Which occupied and virtual blocks of T1 and T2 matter: 8 electrons in 6 orbitals of carbonyl ylide with its O–C3 bond stretched to 2.00 Å

Carbonyl ylide (C₂H₄O, SMILES C=[O+][CH2-], with its heavy atoms numbered from the left), with its O–C3 bond stretched from 1.29 to 2.00 Å. It lies in the xy plane. Bond lengths in Å: C1–O 1.29. We keep 8 electrons in 6 localized RHF/6-31G* orbitals, and freeze the other 16. Filled in the mean field: 1 = p(O), 2 = sp(O), 3 = πz(C1–O), 4 = pz(C3). Empty: 5 = πz*(C1–O), 6 = p(C3).

H = Σ h_pq E_pq + ½ Σ (pq|rs)(E_pq E_rs − δ_qr E_ps), where E_pq = a_p†a_q + b_p†b_q, and a and b annihilate up and down electrons. Our bounds are for this finite model, defined by these rounded integrals, with h_pq = h_qp, (pq|rs) = (qp|rs) = (rs|pq) and all others zero. Repulsion integrals under 5 were replaced by their mean field. All energies are in millihartree.
h11 = −4214, h22 = −4765, h33 = −3805, h44 = −2302, h55 = −2917, h66 = −2749, h12 = −10, h16 = −300, h26 = −334, h34 = −90, h35 = 832, h45 = 64
(11|11) = 726, (11|22) = 700, (11|33) = 575, (11|44) = 261, (11|55) = 461, (11|66) = 365, (22|22) = 857, (22|33) = 584, (22|44) = 279, (22|55) = 459, (22|66) = 397, (33|33) = 585, (33|44) = 226, (33|55) = 506, (33|66) = 297, (44|44) = 524, (44|55) = 208, (44|66) = 502, (55|55) = 536, (55|66) = 257, (66|66) = 622
(12|12) = 113, (13|13) = 26, (15|15) = 13, (16|16) = 46, (23|23) = 71, (25|25) = 47, (26|26) = 41, (35|35) = 153, (45|45) = 14, (46|46) = 31
(11|12) = −22, (11|16) = 98, (11|26) = 78, (11|34) = 11, (11|35) = −163, (11|45) = −20, (22|12) = −13, (22|16) = 83, (22|26) = 114, (22|34) = 19, (22|35) = −205, (22|45) = −17, (33|12) = −12, (33|16) = 76, (33|26) = 67, (33|35) = −106, (33|45) = −33, (44|12) = 35, (44|16) = −54, (44|26) = −33, (44|34) = 10, (44|35) = −31, (44|45) = 51, (55|12) = −9, (55|16) = 55, (55|26) = 48, (55|34) = −11, (55|35) = 6, (55|45) = −43, (66|12) = 53, (66|16) = −54, (66|26) = −26, (66|34) = 14, (66|35) = −65, (66|45) = 42
(12|26) = 11, (12|35) = 8, (13|15) = −17, (13|36) = 6, (14|46) = −8, (16|26) = 34, (16|35) = −30, (16|45) = −14, (23|24) = 8, (23|25) = −56, (23|36) = 11, (23|56) = −11, (24|25) = −6, (24|46) = −6, (25|36) = −9, (25|56) = 9, (26|35) = −36, (26|45) = −10, (34|35) = −17, (35|45) = −11, (46|56) = 5

We want the energy E of the lowest singlet to within 0.2, using only some blocks of the three-index conditions. A block takes each factor from one class of the mean field's orbitals: occupied (o), {1,2,3,4}; virtual (v), {5,6}. The variational 2-RDM (two-electron reduced density matrix) lower bound, or bootstrap, is a semidefinite program. Its unknowns are the one- and two-body moments (expectation values), and it minimizes ⟨H⟩ under conditions that the true state meets. The moments that it finds, the minimizer, need not be those of any state. They can be taken real, and averaged over spin rotations and the changes of orbitals' signs that leave H unchanged. We start with the sum rules ⟨N⟩ = 8, ⟨E_pq N⟩ = 8⟨E_pq⟩ and ⟨S²⟩ = 0, and with ⟨O†O⟩ ≥ 0 for every O that removes two electrons (the P condition), adds two (Q) or moves one (G). At each step we try further conditions, shortlist them, and from that list keep the cheapest that meets the target, or else the cheapest that gains at least nine tenths as much as the best. A new block can be a matrix of its own, or share one with other blocks, which adds the entries between them. If it joins the last matrix that we kept, we count only the rise in cost.

For orbital 1, say, α1 = a1†a1, β1 = b1†b1, α1′ = 1 − α1, n1 = E11, m1 = 2 − n1, S1 is its spin, and z1 and d1 project on zero and double occupation. A configuration lists the number of electrons in each orbital. The upper bound comes from a trial state, here the lowest singlet eigenvector, at −17453.100. Its main configurations, with their weights rounded down, are 222200 86.3%, 220220 3.4%, 122111 3.1%, 222110 2.3%, 222002 1.8%, 221120 0.76%. Numbers are computed in floating point unless they are called proved. Proved bounds are rounded outwards. Unproved energies and gains can be off by 1 in their last digit, as we round them so that they add up. Working uses the printed numbers, an expectation value given without working uses the unrounded moments, and a 0 may be a small number rounded.

Step 1. P, Q and G give −17460.350, which leaves a gap of 7.250. We show a few of the moments, rounded, in units of 10⁻⁴. We mostly pick ones that differ a lot from the trial state's, or that a test below depends on.
moment | meaning | trial state | minimizer
m4 | holes in pz(C3) | 1129 | 1990
m4n6 | holes in pz(C3) times electrons in p(C3) | 1195 | 1912
n5n6 | electrons in πz*(C1–O) times electrons in p(C3) | 521 | 1533
S4·S5 | spin correlation of pz(C3) and πz*(C1–O) | −414 | −941
E54 | an electron from pz(C3) to πz*(C1–O) | −1954 | −2316
E61 | an electron from p(O) to p(C3) | −892 | −1409
E54m4 | an electron from pz(C3) to πz*(C1–O), times holes in pz(C3) | 165 | 395
Against the trial state, the minimizer changes the terms of H that move no electrons by +10.88. Among the others, it saves most on moving an electron from pz(C3) to πz*(C1–O) (−7.03), then an electron from p(O) to p(C3) (−5.07), then a pair from p(O) to p(C3) (−4.08).
With K = n5 + n6 electrons excited, ⟨K(K − 1)⟩/⟨K⟩ would be 1 for double excitations alone. It is 0.99 in the trial state and 1.27 in the minimizer, whose excitations come in larger bunches.

To find the numbered tests, we scan thousands of simple three-index inequalities at the minimizer, and pick a few that it breaks, favouring short ones with a large estimated gain.

Erdahl's T2 condition is ⟨O†O + OO†⟩ ≥ 0 for any sum O of products of a creator followed by two annihilators. The three-body terms cancel.
(1) This tests the amplitude for moving an electron from pz(C3) to πz*(C1–O) with the T2 operators u = b5†a4a6 and v = b5†a5a6, writing (u,v) for ⟨u†v + vu†⟩.
(u,u) = ⟨α4β5′α6 + α4′β5α6′⟩ = ⟨½ n6 + ¼ m4n5 − ¼ m4n6 − ¼ n5n6 + ⅓ S4·S5 + ⅓ S4·S6 + ⅓ S5·S6⟩ = ½(1275) + ¼(2108) − ¼(1912) − ¼(1533) + ⅓(−941) + ⅓(141) + ⅓(−244) ≈ −45, which is already impossible
(v,v) = ⟨α5β5′α6 + α5′β5α6′⟩ = ⟨½ n5 − d5 + ⅔ S5·S6⟩ = ½(2429) − 475 + ⅔(−244) ≈ 577
(u,v) = ⟨−a5†a4β5 + a5†a4α6⟩ = ⟨−½ E54n5 + ⅙ E54n6 − ⅙ E64E56⟩ = −½(447) + ⅙(−334) − ⅙(174) ≈ −308
For O = 2u + v, (O,O) = 4(−45) + 577 + 4(−308) = −835, which is impossible. The trial state gives 264.

T1 is like T2, but for products of three annihilators.
(2) This tests the amplitude for moving an electron from pz(C3) to πz*(C1–O) with the T1 operators u = a4b4a6, v = a4a5b6 and w = a4b5a6.
(u,u) = ⟨α4β4α6 + α4′β4′α6′⟩ = ⟨½ n6 + z4 − ½ m4n6⟩ = ½(1275) + 265 − ½(1912) = −53.5, which is already impossible
(v,v) = ⟨α4α5β6 + α4′α5′β6′⟩ = ⟨½ m4 − ¼ m4n5 − ¼ m4n6 + ¼ n5n6 + ⅓ S4·S5 − ⅓ S4·S6 − ⅓ S5·S6⟩ = ½(1990) − ¼(2108) − ¼(1912) + ¼(1533) + ⅓(−941) − ⅓(141) − ⅓(−244) ≈ 94
(w,w) = ⟨α4β5α6 + α4′β5′α6′⟩ = ⟨½ m4 − ¼ m4n5 − ¼ m4n6 + ¼ n5n6 − ⅓ S4·S5 + ⅓ S4·S6 − ⅓ S5·S6⟩ = ½(1990) − ¼(2108) − ¼(1912) + ¼(1533) − ⅓(−941) + ⅓(141) − ⅓(−244) ≈ 815
(u,v) = ⟨−a5†b6†b4a6⟩ = ⟨−⅙ E54n6 − ⅓ E64E56⟩ = −⅙(−334) − ⅓(174) ≈ −2.3
(u,w) = ⟨−b5†b4α4′ + b5†b4α6⟩ = ⟨−½ E54m4 + ⅓ E54n6 + ⅙ E64E56⟩ = −½(395) + ⅓(−334) + ⅙(174) ≈ −280
(v,w) = ⟨−a5†b6†b5a6⟩ = ⟨⅔ S5·S6⟩ = ⅔(−244) ≈ −163
For O = 3u + v + w, (O,O) = 9(−53.5) + 94 + 815 + 6(−2.3) + 6(−280) + 2(−163) ≈ −1592, which is impossible. The trial state gives 319.

A condition's cost is its number of Lagrange multipliers: one for an equation or inequality, and r(r + 1)/2 for each spin block with r rows, which makes 2034 for P, Q and G. Its least eigenvalue is that of its matrix at the current minimizer, in the moments' units, with a row for each distinct product of operators. Its gain is the rise in the bound when we add it and solve again.
condition | cost | least eigenvalue | gain
T1 on ooo | 220 | 8071 | 0.000
T1 on oov | 606 | −139 | 1.387
T1 on ovv | 146 | −37 | 0.138
T1 on vvv | 3 | 8175 | 0.000
T2 on o†oo | 2380 | −15 | 0.012
T2 on o†ov | 2608 | −68 | 0.526
T2 on o†vv | 146 | 8034 | 0.000
T2 on v†oo | 606 | 8000 | 0.000
T2 on v†ov | 664 | −124 | 1.212
T2 on v†vv | 39 | 139 | 0.000
We keep T1 on oov, and the gap falls to 5.863.

Step 2.
moment | meaning | trial state | minimizer
m4 | holes in pz(C3) | 1129 | 1758
n5n6 | electrons in πz*(C1–O) times electrons in p(C3) | 521 | 1441
S4·S5 | spin correlation of pz(C3) and πz*(C1–O) | −414 | −754
E54 | an electron from pz(C3) to πz*(C1–O) | −1954 | −2382
E54n5 | an electron from pz(C3) to πz*(C1–O), times electrons in πz*(C1–O) | 181 | 459
⟨K(K − 1)⟩/⟨K⟩ is 1.29, against 0.99 in the trial state.

(3) This tests the amplitude for moving an electron from pz(C3) to πz*(C1–O) with the T1 operators u = a3a5b5, v = a3b4a5 and w = a3b3a4.
(u,u) = ⟨α3α5β5 + α3′α5′β5′⟩ = ⟨½ m3 + d5 − ½ m3n5⟩ = 47
(v,v) = ⟨α3β4α5 + α3′β4′α5′⟩ = ⟨½ n5 + ¼ m3m4 − ¼ m3n5 − ¼ m4n5 − ⅓ S3·S4 + ⅓ S3·S5 − ⅓ S4·S5⟩ = 563
(w,w) = ⟨α3β3α4 + α3′β3′α4′⟩ = ⟨1 − m3 − ½ m4 + z3 + ½ m3m4⟩ = 8866
(u,v) = ⟨b5†b4α3′ − b5†b4α5⟩ = ⟨−½ E54n5 + ⅓ E54m3 − ⅙ E53E34⟩ = −227
(u,w) = ⟨−a5†b5†b3a4⟩ = ⟨−½ E53E54⟩ = −622
(v,w) = ⟨a5†b4†b3a4⟩ = ⟨−⅙ E53m4 + ⅓ E54E43⟩ = 110
For O = 15u + 5v + w, (O,O) = 225(47) + 25(563) + 8866 + 150(−227) + 30(−622) + 10(110) = −18094, which is impossible. The trial state gives 7310.

(4) This tests the amplitude for moving an electron from pz(C3) to πz*(C1–O) with the T2 operators u = b5†a4a6, v = b1†a1a6 and w = b5†a5a6.
(u,u) = ⟨α4β5′α6 + α4′β5α6′⟩ = ⟨½ n6 + ¼ m4n5 − ¼ m4n6 − ¼ n5n6 + ⅓ S4·S5 + ⅓ S4·S6 + ⅓ S5·S6⟩ = 36
(v,v) = ⟨α1β1′α6 + α1′β1α6′⟩ = ⟨½ m1 − z1 + ⅔ S1·S6⟩ = 34
(w,w) = ⟨α5β5′α6 + α5′β5α6′⟩ = ⟨½ n5 − d5 + ⅔ S5·S6⟩ = 451
(u,v) = ⟨−a1†b5†b1a4⟩ = ⟨⅙ E54m1 − ⅓ E51E14⟩ = 23
(u,w) = ⟨−a5†a4β5 + a5†a4α6⟩ = ⟨−½ E54n5 + ⅙ E54n6 − ⅙ E64E56⟩ = −305
(v,w) = ⟨−a1†b5†b1a5⟩ = ⟨⅔ S1·S5⟩ = 65
For O = 2u − v + w, (O,O) = 4(36) + 34 + 451 − 4(23) + 4(−305) − 2(65) = −813, which is impossible. The trial state gives 263.

From here on we list a block on its own only if its least eigenvalue is negative, and among the six lowest for single blocks. We try only a few shared matrices: up to five that add a block to the last matrix that we kept and, from step 3, up to two that pair new blocks of the other type, T1 or T2. Where there are more to choose from, we compare their least eigenvalues, and favour low ones. We solve with 12 conditions, and list 6.
condition | cost | least eigenvalue | gain
T1 on ovv | 146 | −8.7 | 0.007
T2 on o†ov | 2608 | −6.6 | 0.029
T2 on v†ov | 664 | −41 | 0.211
T1 on oov and ooo in one matrix | 908 | −45 | 0.613
T1 on oov and ovv in one matrix | 706 | −130 | 1.917
T1 on oov and vvv in one matrix | 67 | −21 | 0.106
The last addition has cut the gain of T2 on o†ov from 0.526 to 0.029. We keep T1 on oov and ovv in one matrix, and the gap falls to 3.946.

Step 3.
moment | meaning | trial state | minimizer
m1n6 | holes in p(O) times electrons in p(C3) | 479 | 670
m4n6 | holes in pz(C3) times electrons in p(C3) | 1195 | 1483
n5n6 | electrons in πz*(C1–O) times electrons in p(C3) | 521 | 1114
S5·S6 | spin correlation of πz*(C1–O) and p(C3) | −64 | −180
E61 | an electron from p(O) to p(C3) | −892 | −1144
⟨K(K − 1)⟩/⟨K⟩ is 1.28, against 0.99 in the trial state.

(5) This tests the amplitude for moving two electrons from πz(C1–O) and pz(C3) to πz*(C1–O) with the T2 operators u = b5†a4a6, v = b4†a4a6 and w = b3†a5a6.
(u,u) = ⟨α4β5′α6 + α4′β5α6′⟩ = ⟨½ n6 + ¼ m4n5 − ¼ m4n6 − ¼ n5n6 + ⅓ S4·S5 + ⅓ S4·S6 + ⅓ S5·S6⟩ = 60
(v,v) = ⟨α4β4′α6 + α4′β4α6′⟩ = ⟨½ m4 − z4 + ⅔ S4·S6⟩ = 450
(w,w) = ⟨β3′α5α6 + β3α5′α6′⟩ = ⟨1 − ½ m3 − ½ n5 − ½ n6 + ¼ m3n5 + ¼ m3n6 + ¼ n5n6 + ⅓ S3·S5 + ⅓ S3·S6 + ⅓ S5·S6⟩ = 8840
(u,v) = ⟨b5†b4α4′ − b5†b4α6⟩ = ⟨½ E54m4 − ⅓ E54n6 − ⅙ E64E56⟩ = 148
(u,w) = ⟨−a5†b5†b3a4⟩ = ⟨−½ E53E54⟩ = −636
(v,w) = ⟨−a5†b4†b3a4⟩ = ⟨⅙ E53m4 − ⅓ E54E43⟩ = −123
For O = 14u − 4v + w, (O,O) = 196(60) + 16(450) + 8840 − 112(148) + 28(−636) − 8(−123) = −5600, which is impossible. The trial state gives 7336.

(6) This tests the amplitude for moving a pair from pz(C3) to p(C3) with the T1 operators u = a1a6b6, v = a4b4a6 and w = a1a4b4.
(u,u) = ⟨α1α6β6 + α1′α6′β6′⟩ = ⟨½ m1 + d6 − ½ m1n6⟩ = 183
(v,v) = ⟨α4β4α6 + α4′β4′α6′⟩ = ⟨½ n6 + z4 − ½ m4n6⟩ = 74
(w,w) = ⟨α1α4β4 + α1′α4′β4′⟩ = ⟨1 − ½ m1 − m4 + z4 + ½ m1m4⟩ = 8925
(u,v) = ⟨−a1†b6†b4a4⟩ = ⟨−½ E14E64⟩ = 18
(u,w) = ⟨a6†b6†b4a4⟩ = ⟨½ E64²⟩ = −1292
(v,w) = ⟨a6†a1 − a6†a1α4′ − a6†a1β4′⟩ = ⟨½ E61 − ½ E61m4⟩ = −344
For O = 6u + 2v + w, (O,O) = 36(183) + 4(74) + 8925 + 24(18) + 12(−1292) + 4(−344) = −639, which is impossible. The trial state gives 722.

We solve with 12 conditions, and list 7.
condition | cost | least eigenvalue | gain
T2 on o†oo | 2380 | −1.8 | 0.005
T2 on o†ov | 2608 | −10 | 0.105
T2 on v†ov | 664 | −1.5 | 0.001
T1 on oov, ovv and ooo in one matrix | 1244 | −80 | 1.635
T1 on oov, ovv and vvv in one matrix | 99 | −51 | 0.344
T2 on o†ov and v†oo in one matrix | 5646 | −35 | 0.278
T2 on v†oo and v†ov in one matrix | 2486 | −35 | 0.227
The last addition has raised the gain of T2 on o†ov from 0.029 to 0.105. We keep T1 on oov, ovv and ooo in one matrix, and the gap falls to 2.311.

Step 4. The unit is now 10⁻⁵.
moment | meaning | trial state | minimizer
m4 | holes in pz(C3) | 11292 | 12749
n6 | electrons in p(C3) | 8874 | 10179
m1n6 | holes in p(O) times electrons in p(C3) | 4785 | 5694
E61 | an electron from p(O) to p(C3) | −8919 | −10476
E61E26 | electrons from p(O) to p(C3) and from p(C3) to sp(O) | 2212 | 2573
Against the trial state, the minimizer changes the terms of H that move no electrons by +4.47. Among the others, it saves most on moving an electron from p(O) to p(C3) (−2.28), then a pair from p(O) to p(C3) (−0.85), then two electrons from p(O) and πz(C1–O) to πz*(C1–O) and p(C3) (−0.81).

(7) This tests the amplitude for moving an electron from p(O) to sp(O) with the T2 operators u = b2†a2a6, v = b2†a1a6 and w = b2†a4a5.
(u,u) = ⟨α2β2′α6 + α2′β2α6′⟩ = ⟨½ m2 − z2 + ⅔ S2·S6⟩ = 35
(v,v) = ⟨α1β2′α6 + α1′β2α6′⟩ = ⟨½ m1 − ¼ m1m2 − ¼ m1n6 + ¼ m2n6 + ⅓ S1·S2 + ⅓ S1·S6 + ⅓ S2·S6⟩ = 132
(w,w) = ⟨β2′α4α5 + β2α4′α5′⟩ = ⟨½ m4 − ¼ m2m4 + ¼ m2n5 − ¼ m4n5 + ⅓ S2·S4 + ⅓ S2·S5 + ⅓ S4·S5⟩ = 2087
(u,v) = ⟨−a2†a1 + a2†a1β2′ + a2†a1α6⟩ = ⟨−½ E21 + ½ m2E21 + ⅙ E21n6 − ⅙ E61E26⟩ = −77
(u,w) = ⟨a2†a6†a5a4⟩ = ⟨⅙ E24E65 − ⅙ E64E25⟩ = 27
(v,w) = ⟨a1†a6†a5a4⟩ = ⟨⅙ E14E65 − ⅙ E64E15⟩ = 207
For O = 14u + 9v − w, (O,O) = 196(35) + 81(132) + 2087 + 252(−77) − 28(27) − 18(207) = −4247, which is impossible. The trial state gives 6477.

We solve with 10 conditions, and list 5.
condition | cost | least eigenvalue | gain
T2 on o†oo | 2380 | −8.9 | 0.001
T2 on o†ov | 2608 | −54 | 0.115
T1 on oov, ovv, ooo and vvv in one matrix | 139 | −244 | 0.272
T2 on o†ov and o†vv in one matrix | 3906 | −122 | 0.225
T2 on o†ov and v†vv in one matrix | 3223 | −81 | 0.115
We keep T1 on oov, ovv, ooo and vvv in one matrix, and the gap falls to 2.039.

Step 5.
moment | meaning | trial state | minimizer
z1 | p(O) empty | 167 | 258
n5n6 | electrons in πz*(C1–O) times electrons in p(C3) | 5207 | 7526
S1·S6 | spin correlation of p(O) and p(C3) | −2845 | −3048
S5·S6 | spin correlation of πz*(C1–O) and p(C3) | −637 | −1029
E61 | an electron from p(O) to p(C3) | −8919 | −9795

(8) This tests the spins and occupations of p(O), πz*(C1–O) and p(C3) with the T2 operators u = b2†a2a6, v = b1†a1a6 and w = b5†a5a6.
(u,u) = ⟨α2β2′α6 + α2′β2α6′⟩ = ⟨½ m2 − z2 + ⅔ S2·S6⟩ = ½(665) − 131 + ⅔(−248) ≈ 36
(v,v) = ⟨α1β1′α6 + α1′β1α6′⟩ = ⟨½ m1 − z1 + ⅔ S1·S6⟩ = ½(4859) − 258 + ⅔(−3048) = 139.5
(w,w) = ⟨α5β5′α6 + α5′β5α6′⟩ = ⟨½ n5 − d5 + ⅔ S5·S6⟩ = ½(17200) − 5090 + ⅔(−1029) = 2824
(u,v) = ⟨−a1†b2†b1a2⟩ = ⟨⅔ S1·S2⟩ = ⅔(−75) = −50
(u,w) = ⟨−a2†b5†b2a5⟩ = ⟨⅔ S2·S5⟩ = ⅔(86) ≈ 57
(v,w) = ⟨−a1†b5†b1a5⟩ = ⟨⅔ S1·S5⟩ = ⅔(712) ≈ 475
For O = 6u + 5v − w, (O,O) = 36(36) + 25(139.5) + 2824 + 60(−50) − 12(57) − 10(475) = −826.5, which is impossible. The trial state gives 2065.

We solve with 8 conditions, and list 4.
condition | cost | least eigenvalue | gain
T2 on o†oo | 2380 | −16 | 0.005
T2 on o†ov | 2608 | −66 | 0.145
T2 on o†ov and v†vv in one matrix | 3223 | −123 | 0.162
T2 on o†ov and v†ov in one matrix | 5832 | −93 | 0.293
The last addition has raised the gain of T2 on o†ov and v†vv in one matrix from 0.115 to 0.162. We keep T2 on o†ov and v†ov in one matrix, and the gap falls to 1.746.

Step 6. The unit is now 10⁻⁴.
moment | meaning | trial state | minimizer
m4 | holes in pz(C3) | 1129 | 1227
n6 | electrons in p(C3) | 887 | 983
n5n6 | electrons in πz*(C1–O) times electrons in p(C3) | 521 | 704
E61 | an electron from p(O) to p(C3) | −892 | −961
E51E63 | electrons from p(O) to πz*(C1–O) and from πz(C1–O) to p(C3) | −528 | −694

We solve with 8 conditions, and list 4.
condition | cost | least eigenvalue | gain
T2 on o†ov, v†ov and o†oo in one matrix | 9676 | −12 | 0.466
T2 on o†ov, v†ov and o†vv in one matrix | 1874 | −1.9 | 0.026
T2 on o†ov, v†ov and v†oo in one matrix | 4254 | −6.3 | 0.161
T2 on o†ov, v†ov and v†vv in one matrix | 903 | −0.62 | 0.005
We keep T2 on o†ov, v†ov and o†oo in one matrix, and the gap falls to 1.280.

Step 7.
moment | meaning | trial state | minimizer
m4 | holes in pz(C3) | 1129 | 1229
n6 | electrons in p(C3) | 887 | 968
n5n6 | electrons in πz*(C1–O) times electrons in p(C3) | 521 | 657
E61² | a pair from p(O) to p(C3) | −681 | −791
E61E53 | electrons from p(O) to p(C3) and from πz(C1–O) to πz*(C1–O) | 1017 | 1116
Against the trial state, the minimizer changes the terms of H that move no electrons by +2.18. Among the others, it saves most on moving two electrons from p(O) and πz(C1–O) to πz*(C1–O) and p(C3) (−0.60), then a pair from p(O) to p(C3) (−0.51), then two electrons from sp(O) and πz(C1–O) to πz*(C1–O) and p(C3) (−0.50).

We solve with 6 conditions, and list 3.
condition | cost | least eigenvalue | gain
T2 on o†ov, v†ov, o†oo and o†vv in one matrix | 2994 | −11 | 0.503
T2 on o†ov, v†ov, o†oo and v†oo in one matrix | 6590 | −9.2 | 0.614
T2 on o†ov, v†ov, o†oo and v†vv in one matrix | 1463 | −1.7 | 0.066
We keep T2 on o†ov, v†ov, o†oo and v†oo in one matrix, and the gap falls to 0.666.

We stop here, at our limit of seven steps.

T2′ extends T2 by letting each of its two squares add its own single annihilators, on any of the same orbitals, to O.
These seven additions cost 24793, and fall short of the target. Leaving out each matrix in turn would lose 0.310 and 1.373. For comparison, P, Q and G would leave 2.039 with all of T1 at a cost of 2695, or 0.240 with all of T2′ at a cost of 30201.

For the conditions that we kept, the Lagrange multipliers write H as a constant plus terms with nonnegative expectation values (a sum-of-squares certificate, too long to print). Rounding them and the trial state, checking in exact arithmetic and rounding the result outwards proves −17453.766 ≤ E ≤ −17453.099.
Evaluating the certificate in the trial state shows where the remaining gap is, rounded so as to add up: 0.094 in Q, 0.110 in G, 0.063 in T1 on oov, ovv, ooo and vvv in one matrix and 0.399 in T2 on o†ov, v†ov, o†oo and v†oo in one matrix. The other condition has under 0.001.